Ground-space overlaps and the gap of a qutrit chain with a matrix-product ground state

On an infinite chain with the states |0⟩, |1⟩, |2⟩, Ω has amplitudes ⋯A(s₁)A(s₂)⋯, where
A(0) = [[2,2], [2,1]]
A(1) = [[1,−2], [2,−3]]
A(2) = [[1,3], [1,1]]
In H = Σhᵢ, each h projects 2 adjacent sites on the kernel of their density matrix in Ω. Bound the bulk gap Δ.

All bounds are rounded outwards (lower ones down, upper ones up). Percentages come from the printed bounds.

The entries of A(s₁)A(s₂) give the 2-site states that occur in Ω:
(1,1): 8|00⟩ + 6|01⟩ + 4|02⟩ − 2|10⟩ − 3|11⟩ − |12⟩ + 8|20⟩ + 7|21⟩ + 4|22⟩
(1,2): 6|00⟩ − 10|01⟩ + 8|02⟩ + 4|11⟩ + |12⟩ + 5|20⟩ − 11|21⟩ + 6|22⟩
(2,1): 6|00⟩ + 4|01⟩ + 3|02⟩ − 2|10⟩ − 4|11⟩ − |12⟩ + 4|20⟩ + 3|21⟩ + 2|22⟩
(2,2): 5|00⟩ − 7|01⟩ + 7|02⟩ + |10⟩ + 5|11⟩ + 3|12⟩ + 3|20⟩ − 5|21⟩ + 4|22⟩
They span 4 of 9 dimensions. Products of length 2 span all 2×2 matrices and 3 sites have exactly 4 zero-energy states. So on any longer stretch those differ only by their end indices, and Ω is the infinite chain's only one.

Lower bounds. Let εₘ be the least nonzero level of m consecutive terms with open ends. Terms more than 1 apart commute, so their products are ≥ 0, and ‖h‖ ≤ 1. Squaring the block and adding its translates, as Knabe did, then gives Δ ≥ (mεₘ − 1)/(m − 1), which no length below makes positive. Gosset and Mozgunov's weights j(m + 1 − j) on the terms give (35/32)(ε₅ − 1/7) at m = 5. A semidefinite program also finds a γ for which H² − γH splits into positive m-term pieces and positive distant products, so Δ ≥ γ.
m | largest matrix | εₘ ≥ | Gosset–Mozgunov | unknowns in the program | γ | seconds
2 | 27 | 0.1777 | none | 15 | 0.0310 | 0.02
3 | 81 | 0.1588 | none | 276 | 0.2079 | 0.1
4 | 243 | 0.1708 | none | 3003 | 0.21616 | 9
5 | 729 | 0.1810 | 0.0417 | – | not run | 0.4

The transfer map E(X) = ΣA(s)XA(s)ᵀ is [[6,5,5,17], [7,0,3,11], [7,3,0,11], [9,−3,−3,11]] on X₁₁,X₁₂,X₂₁,X₂₂. From (x + 3)(x³ − 20x² − 40x + 359) = 0 its top eigenvalue is λ = 21.09, with left eigenvector L = [[1,−0.002223], [−0.002223,1.680]] and right R = [[1,0.6826], [0.6826,0.4861]]. The next in modulus is −4.71, so the correlation length is 0.667.

Inner products of n-site ground states are entries of Eⁿ:
E²: [[259,−6,−6,399], [162,11,2,273], [162,2,11,273], [111,3,3,208]]
E³: [[5061,80,80,8660], [3520,−3,24,5900], [3520,24,−3,5900], [2580,−60,−60,4241]]
They fix δ = ‖G_XY G_YZ − G_XYZ‖, where G projects on the zero-energy states of adjacent stretches X, Y, Z. Following Fannes, Nachtergaele and Werner, cover the chain by blocks XY of m terms, s = |X| = |Z| sites apart. Each is at least εₘ(1 − G), and those projectors add up to an operator with gap at least 1 − 2δ. Averaging over the s placements gives Δ ≥ (s/m)εₘ(1 − 2δ):
2+1+2 sites: δ ≤ 0.768, no bound
2+2+2 sites: δ ≤ 0.169, Δ ≥ (2/3)·0.1588·0.662 ≥ 0.0700
3+2+3 sites: δ ≤ 0.157, Δ ≥ (3/4)·0.1708·0.686 ≥ 0.0878
3+3+3 sites: δ ≤ 0.046, Δ ≥ (3/5)·0.1810·0.908 ≥ 0.0986
Nachtergaele's martingale method instead sorts an excitation by the leftmost site Z at which it leaves the ground space. If YZ has n sites and m terms, X is infinite and δ√n < 1, then Δ ≥ εₘ(1 − δ√n)²/m:
∞+2+1 sites: δ ≤ 0.166, δ√3 ≤ 0.288, Δ ≥ 0.1777·0.712²/2 ≥ 0.0450
∞+3+1 sites: δ ≤ 0.0564, δ√4 ≤ 0.113, Δ ≥ 0.1588·0.887²/3 ≥ 0.0416
∞+4+1 sites: δ ≤ 0.0113, δ√5 ≤ 0.026, Δ ≥ 0.1708·0.974²/4 ≥ 0.0405
∞+5+1 sites: δ ≤ 0.00295, δ√6 ≤ 0.008, Δ ≥ 0.1810·0.992²/5 ≥ 0.0356

One site has density matrix [[0.614,−0.042,0.470], [−0.042,0.014,−0.038], [0.470,−0.038,0.372]]. A single mode Σₓe^(ikx)(Oₓ − ⟨O⟩)Ω is orthogonal to Ω, so Δ is at most its energy f/S, where f and S are the Fourier sums over all x of ⟨O₀†HOₓ⟩ and of the connected Cₓ = ⟨O₀†Oₓ⟩. Cₓ and S come from unrounded values:
O | ⟨O⟩ | C₀, C₁, C₂ | f | k | S | Δ ≤
|0⟩⟨0| | 0.614 | 0.237, −0.00989, 0.00372 | 0.2695 + 0.05829 cos k | π | 0.2658 | 0.795
|0⟩⟨1| | −0.0424 | 0.0119, 0.00208, −0.0000237 | 0.01395 + 0.006445 cos k | π | 0.008069 | 0.931
|0⟩⟨2| | 0.470 | 0.152, 0.0127, −0.000610 | 0.179 + 0.0573 cos k | π | 0.124 | 0.982
|1⟩⟨0| | −0.0424 | 0.612, 0.00208, −0.0000237 | 0.514 + 0.0253 cos k | π | 0.608 | 0.804
|1⟩⟨1| | 0.0137 | 0.0135, 0.00207, 0.000357 | 0.01214 + 0.001024 cos k | 0 | 0.01849 | 0.712
|1⟩⟨2| | −0.0384 | 0.371, −0.00308, 0.00113 | 0.335 − 0.0155 cos k | 0 | 0.366 | 0.873
|2⟩⟨0| | 0.470 | 0.394, 0.0127, −0.000610 | 0.464 + 0.0695 cos k | π | 0.366 | 1.08
|2⟩⟨1| | −0.0384 | 0.0122, −0.00308, 0.00113 | 0.015256 − 0.0034717 cos k | π | 0.021285 | 0.880
|2⟩⟨2| | 0.372 | 0.234, −0.00935, 0.00193 | 0.260 + 0.0542 cos k | π | 0.257 | 0.801
Optimizing a plane wave of one tensor that replaces the A's on 1, 2, 3, 4, 5 sites (8, 24, 72, 216, 648 parameters, 2 s) gives Δ ≤ 0.227, 0.2176, 0.21693, 0.21686, 0.21686 at k = π.

So 0.21616 ≤ Δ ≤ 0.21686, a width of 0.32% of the upper bound. Overlapping blocks reach 45% of the upper bound, and the martingale method 21%.